Replacing the long-range repulsion in calicene by a short-range lower bound

The molecule is C₈H₆, with the SMILES C1=CC(=C2C=C2)C=C1. Its eight carbons, numbered in that order, have one π orbital each, and the nine bonds are 1–2–3–4–5–6, 7–8, 1–8, 3–7 and 4–6. The Hamiltonian is H = −t Σ hᵢⱼ + U Σ nᵢ↑nᵢ↓ + Σ Vᵢⱼ(nᵢ − 1)(nⱼ − 1), where hᵢⱼ = Σσ (c†ᵢσ cⱼσ + h.c.) hops along a bond. Here t = 2.4 eV and U = 11.26 eV. The geometry is idealized as flat, with bonds of 1.4 Å, regular rings and radial bonds from the rings; 2–3–4–5 is trans. The last sum has each pair of atoms once. At r Å apart, Vᵢⱼ is Ohno's form U/√(1 + (Ur/14.4)²) rounded to 0.01 eV, which at the shortest distances gives 7.59 eV at 1.40 Å, 5.54 eV at 2.265 Å and 5.14 eV at 2.49 Å.

E₀ is the lowest energy of this finite Pariser–Parr–Pople model with eight π electrons. How much of the repulsion can a short-range model keep, while staying below it as an operator?

Bounds are rounded outwards (lower ones down, upper ones up), and the uniform repulsion W is rounded down. Errors come from the printed numbers.

Up to one-body terms the repulsion is ½Σᵢⱼ Vᵢⱼnᵢnⱼ, with Vᵢᵢ = U. Its rows for inequivalent atoms are:
atom 1: 11.26, 7.59, 5.54, 3.75, 2.81, 2.92, 5.54, 7.59
atom 2: 7.59, 11.26, 7.59, 5.14, 3.51, 3.90, 5.54, 5.54
atom 3: 5.54, 7.59, 11.26, 7.59, 4.81, 4.81, 7.59, 5.54
atom 4: 3.75, 5.14, 7.59, 11.26, 7.59, 7.59, 5.14, 3.75
atom 5: 2.81, 3.51, 4.81, 7.59, 11.26, 7.59, 3.90, 2.92

Put xᵢ = nᵢ − ρᵢ, with ρ = (1.04, 1.08, 1.11, 0.91, 0.87, 0.87, 1.08, 1.04) rounded from the symmetry-averaged density of H's numerical ground state and adjusted so that Σxᵢ = 0; all eigenvalues below are on such neutral vectors. If V − W is positive semidefinite on them, dropping ½x·(V − W)x can only lower the energy. This is Onsager's argument, and it leaves the repulsion W and a one-body potential. The simpler model's ground state, tried in the full H, also gives an upper bound. A uniform on-site W can be as large as V's least eigenvalue, 1.916 eV, whose charge pattern is (0.10, −0.33, 0.69, −0.50, 0.14, 0.14, −0.33, 0.10). With W = 1.91 eV, the dropped term's mean in H's numerical ground state is spread over V's eigenvectors as follows.

eigenvalue v | ⟨x²⟩ along it | ½(v − 1.91)⟨x²⟩
1.916 | 0.6734 | 0.002
2.393 | 0.7283 | 0.176
3.249 | 0.4608 | 0.309
3.635 | 0.6278 | 0.541
6.886 | 0.3030 | 0.754
7.032 | 0.2110 | 0.540
16.286 | 0.1041 | 0.748

A small semidefinite program then chooses, for each of two ranges, a W that is positive semidefinite on neutral vectors and makes that mean nearly least, and V − W ⪰ 0 is checked exactly after rounding. The table has one entry of each symmetry class where some W isn't 0.

atom or pair | V | W on-site | W up to one bond
1 | 11.26 | 2.11 | 5.22
2 | 11.26 | 2.72 | 4.85
3 | 11.26 | 0.99 | 3.49
4 | 11.26 | 2.22 | 5.10
5 | 11.26 | 3.44 | 9.28
1–2 | 7.59 | 0 | 1.81
1–8 | 7.59 | 0 | 1.63
2–3 | 7.59 | 0 | 1.07
3–4 | 7.59 | 0 | 0.77
4–5 | 7.59 | 0 | 3.81
5–6 | 7.59 | 0 | 5.79

Each interacting model's energy is certified by Cholesky factorization in every spin sector, in about 2.4 s. The best determinant found gives −16.830 eV, which is 1.035 eV above the last row's upper bound. Errors are measured from that bound, as shares of this correlation energy.

W | largest eigenvalue of V − W | dropped term's mean in H's state | Σ⟨nᵢ↑nᵢ↓⟩ in the simpler model | E₀ ≥ | E₀ ≤ | lower bound's error
none (Hartree) | 16.29 | 6.039 | 2.03 | −24.903 | −16.746 | 680%
uniform on-site | 14.38 | 3.070 | 1.81 | −21.338 | −17.375 | 336%
on-site | 13.52 | 2.251 | 1.73 | −20.432 | −17.465 | 248%
up to one bond | 4.25 | 0.570 | 1.63 | −18.471 | −17.825 | 59%
all of V | 0.00 | 0.000 | 1.59 | −17.866 | −17.865 | –

Cutting V off in the fluctuations x, while keeping the one-body potential, isn't safe. Taking U alone or U and the bonds' Vᵢⱼ as W leaves least eigenvalues of −9.34 and −10.13 eV in V − W, and gives energies of about −9.994 and −19.050 eV, the first of which is above E₀.